⁴⁶V in the f7/2–p3/2–p1/2–f5/2 shell model with a Gaussian force, spin 2

⁴⁶V is modelled as three protons and three neutrons outside an inert ⁴⁰Ca core, in the finite basis of the orbits 0f7/2, 1p3/2, 1p1/2 and 0f5/2 at ε = 0, 2.1, 4 and 6.5 MeV. They interact only through the force v exp(−r₁₂²/(0.8 b)²), for oscillator orbitals of length b, with v = −48, −32, −8 and 20 MeV in triplet-even, singlet-even, triplet-odd and singlet-odd states. Bound E, the lowest of the 13,567 levels with spin I = 2.

Bounds are rounded outwards (lower ones down, upper ones up). Gaps come from the printed numbers, and each set of other percentages is rounded to sum to 100%, counting any unlisted rest.

Some diagonal elements of the interaction V, in MeV:
f7/2–f7/2, J = 0…7: −1.67, −0.86, −0.66, −0.66, −0.35, −0.75, −0.25, −1.86
f7/2–p3/2, J = 2…5: −0.51, −0.84, −0.22, −1.77 (T = 0) and −0.86, −0.18, −0.34, −0.13 (T = 1)
p3/2–p3/2, J = 0…3: −1.30, −0.96, −0.47, −1.66
Between J = 0 pairs in f7/2, p3/2, p1/2, f5/2, V ≈ [−1.67, −0.56, −0.37, −1.17; −0.56, −1.30, −0.82, −0.46; −0.37, −0.82, −0.73, −0.36; −1.17, −0.46, −0.36, −1.33].

Average over all determinants of protons (f7/2)³, neutrons (f7/2)³. Pair counts times means of the unrounded V, isospin 0 then 1, are 5.0625·(−1.203) + 9.9375·(−0.409) for f7/2–f7/2. With Σε = 0, this centroid, taken without regard to spin, is −10.15.

H is the sum over 15 pairs of V + (ε₁ + ε₂)/5, whose lowest eigenvalues, with their (J, T), are at least −3.837 (1, 0), −2.486 (0, 1), −2.438 (3, 0) and −1.904 (2, 0). So E ≥ 15·(−3.837) ≥ −57.56. By Yang's bound one pair state holds at most 6·36/(2·40) = 27/10 pairs, so filling the multiplets gives E ≥ (81/10)·(−3.837) + (69/10)·(−2.486) ≥ −48.24.

Minimizing ⟨H⟩ over two-body density matrices that obey necessary conditions gives a lower bound. Coupled to good angular momentum, the matrix has 195 entries, with ⟨I²⟩ = 6 (which fixes the spin only on average). D, Q and G require ⟨O†O⟩ ≥ 0 for O = aa, a†a† and a†a, and T1 and T2 require ⟨O†O + OO†⟩ ≥ 0 for a†a†a† and a†a†a, in blocks labelled by the rank and isospin of O. Where a row's optimum clearly violates a block not yet imposed, one is named.
conditions | blocks, largest size | E ≥ | gap | violated eigenvalue | time
D | 14, 8 | −48.23 | 634% | G(0, 1): −0.71 | 50 ms
DQ | 28, 8 | −48.23 | 634% | G(0, 1): −0.71 | 0.1 s
DG | 30, 13 | −20.48 | 99% | T2(3/2, 1/2): −0.038 | 0.2 s
DQG | 44, 13 | −20.48 | 99% | T2(3/2, 1/2): −0.038 | 0.2 s
+T1 | 63, 61 | −20.48 | 99% | T2(3/2, 1/2): −0.038 | 3 s
+T2 | 84, 183 | −19.05 | 71% | – | 33 s
From above, diagonalization (109,290 states, 62 s) gives −15.34. So −19.05 ≤ E ≤ −15.34 MeV, with the lower bound from the +T2 row, whose own certificate isn't printed. Gaps to that upper bound are shares of 5.19 MeV, the trial state's gain below the centroid.

In the trial state, the DQG certificate's squares make up its gap of 5.14 MeV (G 84%, D 16%). Of its 16 G blocks, these matter most. Listed, from unrounded values, are the lowest eigenvalue at the DQ optimum, the MeV lost if the block is dropped, its squares' value in the trial state, and the main transitions in its leading square.
block | eigenvalue | loss | value | transitions
(0, 1) | −0.71 | 4.7 | 1.27 | 38% f7/2→f7/2, 30% f5/2→f5/2, 22% p3/2→p3/2
(1, 1) | −0.19 | 1.8 | 0.90 | 50% f5/2→f7/2, 13% f7/2→f7/2, 11% p1/2→p3/2
(3, 0) | −0.42 | 0.97 | 0.51 | 32% f5/2→f5/2, 25% f7/2→f7/2, 14% f5/2→f7/2
(5, 0) | −0.30 | 0.49 | 0.42 | 58% f5/2→f7/2, 21% f7/2→f7/2, 17% f5/2→f5/2
(1, 0) | −0.57 | 0.45 | 0.11 | 45% f5/2→f7/2, 32% f5/2→f5/2, 10% p1/2→p3/2
(2, 0) | −0.42 | 0.33 | 0.31 | 32% f5/2→p1/2, 25% p3/2→f7/2, 17% f5/2→p3/2
(2, 1) | −0.56 | 0.13 | 0.18 | 23% p3/2→f7/2, 20% f5/2→f7/2, 19% f5/2→p1/2
(3, 1) | −0.42 | 0.12 | 0.46 | 30% f5/2→f7/2, 23% p1/2→f7/2, 12% p3/2→f7/2

The orbits' occupations (uncertified), and the number of pairs in the fullest J = 0 isotriplet:
optimum | f7/2 | p3/2 | p1/2 | f5/2 | pairs
DQ | 3.37 | 1.16 | 0.54 | 0.93 | <0.001
DQG | 4.56 | 0.89 | 0.21 | 0.34 | 2.01
+T1 | 4.56 | 0.89 | 0.21 | 0.34 | 2.01
+T2 | 4.93 | 0.65 | 0.15 | 0.28 | 1.76
diagonalization | 5.16 | 0.59 | 0.10 | 0.16 | 1.25

The lowest level of each of these spins, with the same H, has these two lower bounds and upper bound:
I | DQG | +T2 | E ≤
0 | −20.53 | −18.82 | −16.07
1 | −20.53 | −19.09 | −15.57
2 | −20.48 | −19.05 | −15.34
3 | −20.40 | −18.95 | −15.58
4 | −20.28 | −18.81 | −15.33
5 | −20.12 | −18.61 | −15.42
6 | −19.93 | −18.36 | −15.26
These figures can't order I = 1, 2, 3, 4, 5 or 6 against I = 0.